Handy–Bessis bounds for the double well x⁴ − x²

A particle on the whole line has H = p² + V, with V = x⁴ − x² and ħ = 2m = 1. V has local minima of −0.250 at x ≈ ±0.707; a local maximum of 0 at x = 0. Bound the lowest level, E₀.

Bounds, including derived ones, are rounded outwards (lower ones down, upper ones up). Widths come from the printed numbers.

The lowest state has no node, so μₜ = ∫xᵗψ dx are the moments of a positive measure. For a test function h, (H − E)h = R with
  R = −h″ + (x⁴ − x² − E)h.
At E = E₀, ∫Rψ dx = 0. Taking h = xᵗ for even t gives
  μₜ₊₄ − μₜ₊₂ − Eμₜ − t(t − 1)μₜ₋₂ = 0
With μ₀ = 1, in terms of E and μ₂,
  μ₄ = E + μ₂
  μ₆ = 2 + E + μ₂ + Eμ₂
  μ₈ = 2 + E + E² + 13μ₂ + 2Eμ₂
  μ₁₀ = 2 + 33E + 2E² + 43μ₂ + 3Eμ₂ + E²μ₂
  μ₁₂ = 114 + 91E + 3E² + E³ + 99μ₂ + 72Eμ₂ + 3E²μ₂

Their Hankel matrix must be positive. For instance,
  μ₄ − μ₂² = E + μ₂ − μ₂² ≥ 0
  μ₂μ₆ − μ₄² = −E² + 2μ₂ − Eμ₂ + Eμ₂² ≥ 0
Where that fails, some h has R > 0, which the integral above forbids at E₀. At E = 0.2,
  h = x⁴ − 10x² + 30
  h″ = 12x² − 20
  R = x⁸ − 11x⁶ + 39.8x⁴ − 40x² + 14
R is positive, with minimum 2.0 at x ≈ ±0.823. As h > 0 too, the local energy E + R/h exceeds E, and E₀ > 0.2 (Barta).
At E = 1.1,
  h = x⁶ − 20x⁴ + 140x² − 270
  h″ = 30x⁴ − 240x² + 280
  R = x¹⁰ − 21x⁸ + 158.9x⁶ − 418x⁴ + 356x² + 17
R is positive, with minimum 17 at x = 0. Here h changes sign at x ≈ ±1.75. Kept only where h < 0, so that hR < 0, the test function is a trial state of energy below E, so E₀ < 1.1.
The table has the best bounds found as more moments are used, each with an exactly checked h. Diagonalization guides the search for E. The interval's width is relative to the first excitation energy, E₁ − E₀ ≈ 2.18.

moments up to | largest parity block | E₀ | width | seconds
x⁴ | 2 | ≥ −0.3 | — | 0.03
x⁶ | 2 | ≥ −0.3 | — | 0.03
x⁸ | 3 | ≥ 0.35 | — | 0.03
x¹⁰ | 3 | [0.39, 0.97] | 0.27 | 0.02
x¹² | 4 | [0.39, 0.80] | 0.19 | 0.02
x¹⁴ | 4 | [0.632, 0.80] | 0.077 | 0.03
x¹⁶ | 5 | [0.632, 0.665] | 0.015 | 0.03
x²⁰ | 6 | [0.6546, 0.665] | 0.0048 | 0.05
x²⁴ | 7 | [0.65754, 0.6584] | 3.9×10⁻⁴ | 0.06
x²⁸ | 8 | [0.65754, 0.65771] | 7.8×10⁻⁵ | 0.05
x³² | 9 | [0.657636, 0.6576551] | 8.8×10⁻⁶ | 0.08
x⁴⁰ | 11 | [0.65765295, 0.65765331] | 1.7×10⁻⁷ | 0.1

Any positive factor may multiply both the measure and the test function, which changes the recursion. With moments up to x¹⁴, and factors scaled to the diagonalized state's size:

factor | E₀ | width
exp(−0.2x²) | [0.643, 0.676] | 0.015
exp(−0.6x²) | [0.646, 0.6593] | 0.0061
exp(−1.4x²) | [0.650, 0.65815] | 0.0037

With the factor exp(−1.4x²),
  R = −h″ + 5.6xh′ + (x⁴ − 8.84x² + 2.8 − E)h
  μₜ₊₄ − 8.84μₜ₊₂ + [2.8(2t + 1) − E]μₜ − t(t − 1)μₜ₋₂ = 0
At E = 0.648,
  h = x⁶ + 4.6x⁴ + 10.86x² + 10.1
  h′ = 6x⁵ + 18.4x³ + 21.72x
  h″ = 30x⁴ + 55.2x² + 21.72
  R = x¹⁰ − 4.24x⁸ + 5.948x⁶ − 2.9632x⁴ + 0.51872x² + 0.0152
R is positive, with minimum 0.015 at x = 0. Also h > 0, so E₀ > 0.648.
At E = 0.69,
  h = x⁸ − 7x⁶ − 30x⁴ − 74x² − 70
  h′ = 8x⁷ − 42x⁵ − 120x³ − 148x
  h″ = 56x⁶ − 210x⁴ − 360x² − 148
  R = x¹² − 15.84x¹⁰ + 78.79x⁸ − 114.77x⁶ + 58.86x⁴ − 6.14x² + 0.3
R is positive, with minimum 0.12 at x ≈ ±0.251. Here h changes sign at x ≈ ±3.25, so E₀ < 0.69.

moments up to | E₀ with this factor | width | seconds
x⁴ | ≥ −16.9 | — | 0.02
x⁶ | [−6.6, 3.0] | 4.4 | 0.02
x⁸ | [0.09, 1.4] | 0.60 | 0.03
x¹⁰ | [0.650, 0.83] | 0.083 | 0.03
x¹² | [0.650, 0.681] | 0.014 | 0.03
x¹⁴ | [0.650, 0.65815] | 0.0037 | 0.03
x¹⁶ | [0.6565, 0.65796] | 6.7×10⁻⁴ | 0.03
x²⁰ | [0.657639, 0.657703] | 2.9×10⁻⁵ | 0.04
x²⁴ | [0.6576509, 0.6576537] | 1.3×10⁻⁶ | 0.04
x²⁸ | [0.65765297, 0.65765309] | 5.5×10⁻⁸ | 0.05

Perturbation theory about the oscillator 1.44x², whose lowest state is exp(−0.6x²), multiplies that state by 1 + h₁ + h₂ + …, with
  h₁ = (119x² − 50x⁴)/480
  h₂ = (156790x² + 105199x⁴ − 57100x⁶ + 22500x⁸)/4147200
Its partial sums, of the terms as rounded, compare with the best bounds on E₀ as follows.

order | energy term | sum | (sum − nearer bound)/(E₁ − E₀)
0 and 1 | 169/240 ≈ 0.7042 | 0.7042 | 0.021
2 | ≈ −0.0756 | 0.6286 | −0.013
3 | ≈ 0.1062 | 0.7348 | 0.035
4 | ≈ −0.3358 | 0.3990 | −0.12
5 | ≈ 1.3394 | 1.7384 | 0.50
6 | ≈ −6.4939 | −4.7555 | −2.5

Let E* be the lowest level for odd states. With test functions x exp(−1.4x²) h,
  R = −h″ + (5.6x − 2x⁻¹)h′ + (x⁴ − 8.84x² + 8.4 − E)h
  μₜ₊₄ − 8.84μₜ₊₂ + [2.8(2t + 3) − E]μₜ − t(t + 1)μₜ₋₂ = 0
  μ₄ = −8.4 + E + 8.84μ₂
  μ₆ = (−42660 + 5525E + 36591μ₂ + 625Eμ₂)/625
  μ₈ = (−5385360 + 608525E + 15625E² + 4144861μ₂ + 276250Eμ₂)/15625
At E = 2.78,
  h = x⁶ + 8x⁴ + 20x² + 22.2
  h′ = 6x⁵ + 32x³ + 40x
  h″ = 30x⁴ + 96x² + 40
  R = x¹⁰ − 0.84x⁸ − 11.5x⁶ + 27.56x⁴ − 19.848x² + 4.764
R is positive, with minimum 0.24 at x ≈ ±0.744. Also h > 0, so E* > 2.78.
At E = 2.87,
  h = x⁸ − 6.6x⁶ − 24x⁴ − 76x² − 80
  h′ = 8x⁷ − 39.6x⁵ − 96x³ − 152x
  h″ = 56x⁶ − 198x⁴ − 288x² − 152
  R = x¹² − 15.44x¹⁰ + 84.674x⁸ − 194.098x⁶ + 198.72x⁴ − 84.28x² + 13.6
R is positive, with minimum 1.3 at x ≈ ±0.619. Here h changes sign at x ≈ ±3.14, so E* < 2.87.
Moments up to x²⁸ put E* in [2.83453597, 2.83453629], and E* − E₀ in [2.17688288, 2.17688332].